Uncertainty principles compared for a quadratic-plus-cubic potential in two dimensions

(a) A particle in two dimensions has H = −∇² + V with V = r³/2 + r²/4 (ħ²/2m = 1). E₀ is its lowest energy with angular momentum ℓ = 1. Find which inequalities for the kinetic energy T bound E₀, and how well.
(b) As in (a), with V = r³ + r²/4.
(c) As in (a), with V = 4r³ + r²/4.

Bounds are rounded outwards (lower ones down, upper ones up). Gaps and percentages come from the rounded numbers as printed.

(a) Writing ψ = re^(iθ)f(r) makes f a radial function in 4 dimensions, with ∇²f = f″ + 3f′/r and weight r³.

The radial field r^q has divergence (q + 3)r^(q − 1), so Cauchy–Schwarz gives 4T⟨r^(2q)⟩ ≥ (q + 3)²⟨r^(q − 1)⟩². The power means ⟨r^k⟩^(1/k) grow with k.

Hardy, q = −1. T ≥ ⟨1/r²⟩, so H ≥ U = r³/2 + r²/4 + 1/r², and
  r²(U − 7/4) = r⁵/2 + r⁴/4 − 7r²/4 + 1 = (r − 1)²(r³/2 + 5r²/4 + 2r + 1) ≥ 0
gives E₀ ≥ 7/4 = 1.75.

Coulomb, q = 0. With s = 1/⟨1/r⟩, T ≥ 9/(4s²), while ⟨r³⟩ ≥ s³ and ⟨r²⟩ ≥ s². So ⟨H⟩ ≥ F = s³/2 + s²/4 + 9/(4s²), and
  s²(F − 139/50) = s⁵/2 + s⁴/4 − 139s²/50 + 9/4 = (s − 6/5)²(s³/2 + 29s²/20 + 69s/25 + 707/3250) + (20/13)(s − 561/500)² ≥ 0
gives E₀ ≥ 139/50 = 2.78.

Heisenberg, q = 1. With s = √⟨r²⟩, T ≥ 4/s², while ⟨r³⟩ ≥ s³ and ⟨r²⟩ = s². So ⟨H⟩ ≥ F = s³/2 + s²/4 + 4/s², and
  s²(F − 31/8) = s⁵/2 + s⁴/4 − 31s²/8 + 4 = (s − 4/3)²(s³/2 + 19s²/12 + 10s/3 + 25/12) + (25/216)(s − 8/5)² ≥ 0
gives E₀ ≥ 31/8 = 3.875.

Upper bound. The mean energy of any trial state is at least E₀. The state f = e^(−a²r²/2) has ⟨rⁿ⁺²⟩/⟨rⁿ⟩ = (n + 4)/(2a²) and ⟨r⟩ = 3√π/(4a), and kinetic energy 2a². So ⟨H⟩ = 2a² + 15√π/(16a³) + 1/(2a²), which has a minimum near a = 1.09, and a = 11/10 gives E₀ ≤ 121/50 + 1875√π/2662 + 50/121 < 4.082.

So 3.875 ≤ E₀ ≤ 4.082, a gap of 5.1% of the height above the bottom of the well. Numerically (uncertified) E₀ ≈ 4.0726. On the same scale the lower bounds 1.750, 2.780 and 3.875 miss it by 57%, 32% and 4.9%, and the upper by 0.23%.

(b) Hardy, q = −1. T ≥ ⟨1/r²⟩, so H ≥ U = r³ + r²/4 + 1/r², and
  r²(U − 54/25) = r⁵ + r⁴/4 − 54r²/25 + 1 = r(r − 9/10)²(r² + 41r/20 + 72/25) + (2727/2000)(r − 432/505)² + 697/315625 ≥ 0
gives E₀ ≥ 54/25 = 2.16.

Coulomb, q = 0. With s = 1/⟨1/r⟩, T ≥ 9/(4s²), while ⟨r³⟩ ≥ s³ and ⟨r²⟩ ≥ s². So ⟨H⟩ ≥ F = s³ + s²/4 + 9/(4s²), and
  s²(F − 441/128) = s⁵ + s⁴/4 − 441s²/128 + 9/4 = (s − 21/20)²(s³ + 47s²/20 + 1533s/400 + 32193/16000) + 202887/6400000 ≥ 0
gives E₀ ≥ 441/128 > 3.445.

Heisenberg, q = 1. With s = √⟨r²⟩, T ≥ 4/s², while ⟨r³⟩ ≥ s³ and ⟨r²⟩ = s². So ⟨H⟩ ≥ F = s³ + s²/4 + 4/s², and
  s²(F − 121/25) = s⁵ + s⁴/4 − 121s²/25 + 4 = (s − 6/5)²(s³ + 53s²/20 + 123s/25 + 144/125) + 2(s − 27/25)² + 26/3125 ≥ 0
gives E₀ ≥ 121/25 = 4.84.

Upper bound. The state f = e^(−a²r²/2) has ⟨rⁿ⁺²⟩/⟨rⁿ⟩ = (n + 4)/(2a²) and ⟨r⟩ = 3√π/(4a), and kinetic energy 2a². So ⟨H⟩ = 2a² + 15√π/(8a³) + 1/(2a²), which has a minimum near a = 1.23, and a = 5/4 gives E₀ ≤ 25/8 + 24√π/25 + 8/25 < 5.147.

So 4.840 ≤ E₀ ≤ 5.147, a gap of 6.0% of the height above the bottom of the well. Numerically (uncertified) E₀ ≈ 5.1310. On the same scale the lower bounds 2.160, 3.445 and 4.840 miss it by 58%, 33% and 5.7%, and the upper by 0.31%.

(c) Hardy, q = −1. T ≥ ⟨1/r²⟩, so H ≥ U = 4r³ + r²/4 + 1/r², and
  r²(U − 7/2) = 4r⁵ + r⁴/4 − 7r²/2 + 1 = (r − 7/10)²(4r³ + 117r²/20 + 623r/100 + 2711/2000) + (r − 231/400)² + 1839/800000 ≥ 0
gives E₀ ≥ 7/2 = 3.5.

Coulomb, q = 0. With s = 1/⟨1/r⟩, T ≥ 9/(4s²), while ⟨r³⟩ ≥ s³ and ⟨r²⟩ ≥ s². So ⟨H⟩ ≥ F = 4s³ + s²/4 + 9/(4s²), and
  s²(F − 142/25) = 4s⁵ + s⁴/4 − 142s²/25 + 9/4 = (s − 4/5)²(4s³ + 133s²/20 + 202s/25 + 124/125) + 2(s − 112/125)² + 593/62500 ≥ 0
gives E₀ ≥ 142/25 = 5.68.

Heisenberg, q = 1. With s = √⟨r²⟩, T ≥ 4/s², while ⟨r³⟩ ≥ s³ and ⟨r²⟩ = s². So ⟨H⟩ ≥ F = 4s³ + s²/4 + 4/s², and
  s²(F − 8) = 4s⁵ + s⁴/4 − 8s² + 4 = (s − 9/10)²(4s³ + 149s²/20 + 1017s/100 + 4543/2000) + 2(s − 4149/4000)² + 66479/8000000 ≥ 0
gives E₀ ≥ 8.

Upper bound. The state f = e^(−a²r²/2) has ⟨rⁿ⁺²⟩/⟨rⁿ⟩ = (n + 4)/(2a²) and ⟨r⟩ = 3√π/(4a), and kinetic energy 2a². So ⟨H⟩ = 2a² + 15√π/(2a³) + 1/(2a²), which has a minimum near a = 1.60, and a = 8/5 gives E₀ ≤ 128/25 + 1875√π/1024 + 25/128 < 8.561.

So 8.000 ≤ E₀ ≤ 8.561, a gap of 6.6% of the height above the bottom of the well. Numerically (uncertified) E₀ ≈ 8.5388. On the same scale the lower bounds 3.500, 5.680 and 8.000 miss it by 59%, 33% and 6.3%, and the upper by 0.26%.